A two-electron ZnO quantum dot in a magnetic field

Two electrons move in a continuous plane with ħω₀ = 3 meV of parabolic confinement and a perpendicular field of 7 T. ZnO is modelled by one band with m* = 0.3, dielectric constant 8.5 and |g*| = 2, taking 1 hartree = 27211.4 meV and μ_B = 0.057884 meV/T as exact. Is the ground state a singlet or a triplet?

Bounds on ε, on energies and on the fields at which levels change order are rounded outwards (lower ones down, upper ones up). Percentages come from the printed bounds.

In meV, ½ħω_c = 0.057884 × 7/0.3 = 1.3506, ħω = √(3² + 1.3506²) = 3.2900, and the effective hartree is 27211.4 × 0.3/8.5² = 112.99. So the relative motion is p² + r²/4 + λ/r with λ = √(112.99/3.2900) = 5.8603. If λ/r raises its lowest level of angular momentum m by ε, the energy is 3.2900(2 + m + ε) − 1.3506m, less 2 × 0.057884 × 7 = 0.8104 for the triplets of odd m. Only m ≥ 0 can win.

In the free state, Bazley gives ε ≥ min(λ/⟨r⟩, 2), and first order ε ≤ λ⟨r⟩/(2m + 1). The tangent 1/r ≥ 3/2a − r²/2a³ leaves an oscillator.
m | ⟨r⟩ | Bazley | a | tangent | first order
0 | √(π/2) | 2.000 | 2.4 | 3.6627 + 1(√0.1522 − 1), so 3.052 | 7.345
1 | (3/2)√(π/2) | 2.000 | 2.6 | 3.3809 + 2(√0.3331 − 1), so 2.535 | 3.673
2 | (15/8)√(π/2) | 2.000 | 2.9 | 3.0312 + 3(√0.5194 − 1), so 2.193 | 2.755

Now let f be that state times n powers of r. Rayleigh–Ritz gives upper bounds, and the inner projection λ/r ≥ λ|g⟩⟨g|r|g⟩⁻¹⟨g|, on the functions g = (free Hamiltonian − energy)f, gives lower ones.
m | at λ = 0 | simple bounds | n = 8
0 | 6.580 | [16.621, 30.746] | [18.82777, 18.82778]
1 | 7.709 | [16.049, 19.794] | [17.35613, 17.35614]
2 | 10.459 | [17.673, 19.523] | [18.51257, 18.51258]
The tangent at a = 3.2 puts m = 3 above 18.012 even with the Zeeman term, and rises by about 1.3 for each further m. So the ground state is the m = 1 triplet, with the m = 2 singlet 1.15643 to 1.15645 meV higher. Of the listed m, the simple bounds would leave m = 0, 1 and 2 open.

The first five m have these energies at other fields, where a higher m may lie lower.
B (T) | ħω | λ | m = 0 | m = 1 | m = 2 | m = 3 | m = 4
0 | √(9 + 0²) = 3.000 | 6.137 | [17.532, 17.533] | [18.141, 18.142] | [19.654, 19.655] | [21.672, 21.673] | [23.974, 23.975]
1.75 | √(9 + 0.3377²) = 3.019 | 6.118 | [17.617, 17.618] | [17.691, 17.692] | [19.081, 19.082] | [20.573, 20.574] | [22.757, 22.758]
3.5 | √(9 + 0.6753²) = 3.075 | 6.062 | [17.869, 17.870] | [17.418, 17.419] | [18.709, 18.710] | [19.705, 19.706] | [21.801, 21.802]
10.5 | √(9 + 2.026²) = 3.620 | 5.587 | [20.274, 20.275] | [17.817, 17.818] | [18.915, 18.916] | [18.182, 18.183] | [20.209, 20.210]
14 | √(9 + 2.701²) = 4.037 | 5.290 | [22.067, 22.068] | [18.652, 18.653] | [19.754, 19.755] | [18.275, 18.276] | [20.396, 20.397]
21 | √(9 + 4.052²) = 5.042 | 4.734 | [26.250, 26.251] | [20.990, 20.991] | [22.231, 22.232] | [19.412, 19.413] | [21.878, 21.879]

These selected pairs of levels provably change order:
m | n | between (T) | width/upper end | time
0 and 1 | 2 | not resolved | – | –
0 and 1 | 3 | 1.73 and 2.04 | 15% | 0.30 s
0 and 1 | 4 | 1.9918 and 1.9960 | 0.21% | 0.22 s
0 and 1 | 6 | 1.99409 and 1.99410 | 0.00050% | 0.16 s
1 and 3 | 8 | 12.15139 and 12.15140 | 8.2×10⁻⁵% | 0.24 s